Proving Temple's hypothesis for ¹A′, ³A′ and ³A″ in He₂H³⁺ (isosceles triangle with apex angle 45°, R = 1.25 bohr)

Two electrons move in the continuum around fixed nuclei: He(1) and H are each a distance R from He(2), at an angle of 45°, where R = 1.25. In atomic units Ĥ = h₁ + h₂ + 1/r₁₂, with h = −∇²/2 − 2/r_He(1) − 2/r_He(2) − 1/r_H. Energies omit the nuclear repulsion, 2/0.9567 + 2/1.25 + 4/1.25 ≈ 6.891. The point group is Cs, with He(1) at (0.60, 0, 0), He(2) at (−0.59, −0.37, 0) and H at (−0.0105, 0.74, 0). In each of the sectors ¹A′ (totally symmetric), ³A′ and ³A″ (transforming like z), the levels are E₀ ≤ E₁ ≤ …, with each multiplet counted once. How much repulsion must a bound on E₁ keep for Temple's inequality to bound E₀?

Bounds are rounded outwards (lower ones and ρ down, upper ones up). Gaps and widths come from the printed numbers, and the gaps are rounded up.

For a normalized ψ of K symmetrized correlated Gaussians, λ = ⟨Ĥ⟩ is an upper bound and r = (Ĥ − λ)ψ is the residual. If λ < ρ ≤ E₁, then (Ĥ − E₀)(Ĥ − ρ) ≥ 0, which gives Temple's E₀ ≥ λ − ‖r‖²/(ρ − λ). Even with half its kinetic energy, h is certified to stay above −7.1. So with T the electrons' kinetic energy and any s > 0, Ĥ + c ≥ (T + s)/2 for c = 14.2 + s/2. Dividing the product by Ĥ + c discounts the residual's short wavelengths, and gives the weighted bound E₀ ≥ λ − μ(ρ + c)/(ρ − λ) for a certified μ ≥ 2⟨r|(T + s)⁻¹|r⟩. Both norms are rounded up far enough to cover the rounding of λ.

The states of h below −0.93 are counted by the eigenvalues above 1 of its Birman–Schwinger kernel. Expanding that in 1518 Sturmians, with a bound on the rest, shows that eigenvalue number 15 is at most 0.957, so there are only 14: 10×a′ + 4×a″. Gaussian orbitals |i⟩ approximate those, and 6×a′ + 3×a″ more, marked °, allow for correlation. Bounds on their residuals prove h ≥ Σ eᵢ|i⟩⟨i| − 0.93(1 − P), where P projects on all 23. These are the main ones used below, with their radius about the centre of charge, their mean inverse distance from each kind of centre (which shows where they sit) and their e:

orbital | √⟨r²⟩ | ⟨1/r_He(1)⟩ | ⟨1/r_He(2)⟩ | ⟨1/r_H⟩ | e
1a′ | 0.837 | 1.64 | 1.37 | 1.14 | −5.017
2a′ | 1.07 | 1.36 | 1.66 | 0.86 | −3.609
3a′ | 1.33 | 0.94 | 0.78 | 1.28 | −2.673
1a″ | 1.50 | 0.79 | 0.76 | 0.74 | −2.316
4a′ | 2.1 | 0.66 | 0.60 | 0.57 | −1.884
6a′ | 2.3 | 0.58 | 0.62 | 0.59 | −1.496
7a′ | 2.5 | 0.53 | 0.57 | 0.47 | −1.399
2a″ | 2.3 | 0.54 | 0.56 | 0.51 | −1.379
3a″ | 2.4 | 0.49 | 0.47 | 0.51 | −1.293
9a′ | 3.0 | 0.44 | 0.41 | 0.52 | −1.228
4a″ | 3.3 | 0.41 | 0.40 | 0.40 | −1.140
5a″° | 2.0 | 0.85 | 0.93 | 0.70 | −0.555
13a′° | 2.0 | 1.20 | 1.22 | 0.77 | −0.501
15a′° | 2.3 | 0.99 | 0.76 | 1.13 | −0.396
16a′° | 2.5 | 1.19 | 0.90 | 0.73 | −0.132

Without repulsion a configuration has its bare energy, the sum of its e. A state with an electron outside P is only known to lie above −5.017 − 0.93 = −5.947, a ceiling on every bound from these orbitals. Bazley's projection restores part of the repulsion: by Cauchy–Schwarz, 1/r₁₂ is at least the operator that is (Q r₁₂ Q)⁻¹ on a set Q of configurations and 0 elsewhere, so that replacement lowers every level. A bound is set either by an eigenvalue of the matrix inside Q or by something left outside. Q starts from the lowest two configurations. Each later step adds the lowest one outside if that holds the bound down, and otherwise the one that gains most at that step. The first few give a certificate: with their bare energies D on a diagonal and a rounded matrix M ≥ Q r₁₂ Q, completing squares in D + M⁻¹ − x leaves as many negative ones as there are eigenvalues below x. That is done with the exact M⁻¹ and shown rounded, without terms under 0.0005, and rounding M and x can leave it a little below the table's row for the same configurations. The conclusions use each table's last row, and not these short certificates. Each table also shows how far below λ the two bounds on E₀ fall with that ρ, rounded up.

¹A′ has 16·17/2 (a′⊗a′) + 7·8/2 (a″⊗a″) = 164 configurations. With K = 256 (27 s), λ = −8.9122748, ‖r‖² = 0.146, s = 2, c = 15.2 and μ = 1.33×10⁻⁵.

added to Q | its bare energy | ρ set by | ρ | ρ − λ | Temple gap | weighted gap
nothing |  | 1a′ 2a′ | −8.626 | 0.2862748 | 0.510 | 0.0003055
(1a′)² | −5.017 − 5.017 = −10.034 | 1a′ 2a′ | −8.626 | 0.2862748 | 0.510 | 0.0003055
1a′ 2a′ | −5.017 − 3.609 = −8.626 | 1a′ 3a′ | −7.690 | 1.2222748 | 0.120 | 0.0000818
1a′ 3a′ | −5.017 − 2.673 = −7.690 | Q's matrix | −7.609 | 1.3032748 | 0.113 | 0.0000775
1a′ 13a′° | −5.017 − 0.501 = −5.518 | Q's matrix | −7.591 | 1.3212748 | 0.111 | 0.0000766
1a′ 7a′ | −5.017 − 1.399 = −6.416 | Q's matrix | −7.568 | 1.3442748 | 0.109 | 0.0000756
1a′ 6a′ | −5.017 − 1.496 = −6.513 | Q's matrix | −7.556 | 1.3562748 | 0.108 | 0.0000750
all 164 |  | Q's matrix | −7.469 | 1.4432748 | 0.102 | 0.0000713

Dropping the repulsion already gives ρ > λ. For the first three, with x = −7.611:

rows of M | rows of M⁻¹, to four decimals | diagonal of D + M⁻¹ − x
1.076  −0.054  −0.040 | 0.9330  0.0515  0.0289 | −1.4900
−0.054  0.989  −0.019 | 0.0515  1.0142  0.0161 | −0.0008
−0.040  −0.019  1.324 | 0.0289  0.0161  0.7564 | 0.6774

The quadratic form is about −1.490(v₁ − 0.035v₂ − 0.019v₃)² + 0.678(v₃ + 0.025v₂)² + 0.0006v₂². Outside Q nothing is below (2a′)² at −7.218, so E₁ ≥ −7.611, against the table's −7.609.

³A′ has 16·15/2 (a′⊗a′) + 7·6/2 (a″⊗a″) = 141 configurations. With K = 256 (27 s), λ = −7.887083, ‖r‖² = 0.167, s = 2, c = 15.2 and μ = 1.36×10⁻⁵.

added to Q | its bare energy | ρ set by | ρ | ρ − λ | Temple gap | weighted gap
nothing |  | 1a′ 3a′ | −7.690 | 0.197083 | 0.848 | 0.000519
1a′ 2a′ | −5.017 − 3.609 = −8.626 | 1a′ 3a′ | −7.690 | 0.197083 | 0.848 | 0.000519
1a′ 3a′ | −5.017 − 2.673 = −7.690 | Q's matrix | −7.060 | 0.827083 | 0.202 | 0.000134
3a′ 4a′ | −2.673 − 1.884 = −4.557 | Q's matrix | −7.050 | 0.837083 | 0.200 | 0.000133
1a′ 9a′ | −5.017 − 1.228 = −6.245 | Q's matrix | −7.041 | 0.846083 | 0.198 | 0.000132
1a′ 15a′° | −5.017 − 0.396 = −5.413 | Q's matrix | −7.032 | 0.855083 | 0.196 | 0.000130
3a′ 16a′° | −2.673 − 0.132 = −2.805 | Q's matrix | −7.028 | 0.859083 | 0.195 | 0.000130
all 141 |  | Q's matrix | −6.999 | 0.888083 | 0.189 | 0.000126

Dropping the repulsion already gives ρ > λ. For the first three, with x = −7.05:

rows of M | rows of M⁻¹, to four decimals | diagonal of D + M⁻¹ − x
1.503  −0.009  0.004 | 0.6654  0.0037  −0.0007 | −0.9106
−0.009  1.586  −0.267 | 0.0037  0.6422  0.0693 | 0.0022
0.004  −0.267  2.474 | −0.0007  0.0693  0.4117 | 2.9047

The quadratic form is about 2.905(v₃ + 0.024v₂)² − 0.911(v₁ − 0.004v₂)² + 0.0006v₂². Outside Q nothing is below 1a′ 4a′ at −6.901, so E₁ ≥ −7.05.

³A″ has 16·7 (a′⊗a″) = 112 configurations. With K = 256 (41 s), λ = −6.672296, ‖r‖² = 0.129, s = 5, c = 16.7 and μ = 3.31×10⁻⁵.

added to Q | its bare energy | ρ set by | ρ | ρ − λ | Temple gap | weighted gap
nothing |  | 1a′ 2a″ | −6.396 | 0.276296 | 0.467 | 0.001235
1a′ 1a″ | −5.017 − 2.316 = −7.333 | 1a′ 2a″ | −6.396 | 0.276296 | 0.467 | 0.001235
1a′ 2a″ | −5.017 − 1.379 = −6.396 | 1a′ 3a″ | −6.310 | 0.362296 | 0.357 | 0.000950
1a′ 3a″ | −5.017 − 1.293 = −6.310 | 1a′ 4a″ | −6.157 | 0.515296 | 0.251 | 0.000678
1a′ 4a″ | −5.017 − 1.140 = −6.157 | Q's matrix | −5.956 | 0.716296 | 0.181 | 0.000497
1a′ 5a″° | −5.017 − 0.555 = −5.572 | ceiling | −5.947 | 0.725296 | 0.178 | 0.000491

Dropping the repulsion already gives ρ > λ. For the first three, with x = −5.957:

rows of M | rows of M⁻¹, to four decimals | diagonal of D + M⁻¹ − x
1.688  −0.024  −0.029 | 0.5926  0.0063  0.0071 | −0.7834
−0.024  2.272  −0.003 | 0.0063  0.4402  0.0006 | 0.0012
−0.029  −0.003  2.428 | 0.0071  0.0006  0.4119 | 0.0589

The quadratic form is about −0.783(v₁ − 0.008v₂ − 0.009v₃)² + 0.0590(v₃ + 0.011v₂)² + 0.0013v₂². Outside Q nothing is below 1a′ 4a″ at −6.157, so E₁ ≥ −6.157.

Below, E₀ is enclosed by λ and the smallest gap. Separate Ritz calculations bound E₁ from above. The width of E₀'s enclosure is given relative to the ionization energy (the ion's ground energy, from a separate trial function, less this level's upper bound: −5.016 + 8.912 = 3.896 for ¹A′, −5.016 + 7.887 = 2.871 for ³A′, −5.016 + 6.672 = 1.656 for ³A″).

sector | leading configurations of E₀ → E₁ (uncertified) | E₀ | width | E₁ | E₁ − E₀
¹A′ | (1a′)² (97%) → 1a′ 2a′ (95%) | [−8.9123461, −8.9122748] | 0.0018% | [−7.469, −7.382] | [1.443, 1.531]
³A′ | 1a′ 2a′ (over 99%) → 1a′ 3a′ (98%) | [−7.887209, −7.887083] | 0.0044% | [−6.999, −6.983] | [0.888, 0.905]
³A″ | 1a′ 1a″ (98%) → not identified | [−6.672787, −6.672296] | 0.030% | [−5.947, −5.894] | [0.725, 0.779]

The second Ritz value of ψ's Gaussians, −7.379 in ¹A′, −6.948 in ³A′ and −5.874 in ³A″, is above E₁ and would be a false ρ. The lowest triplet is ³A′, as the same methods give ³A″ ≥ −6.672787.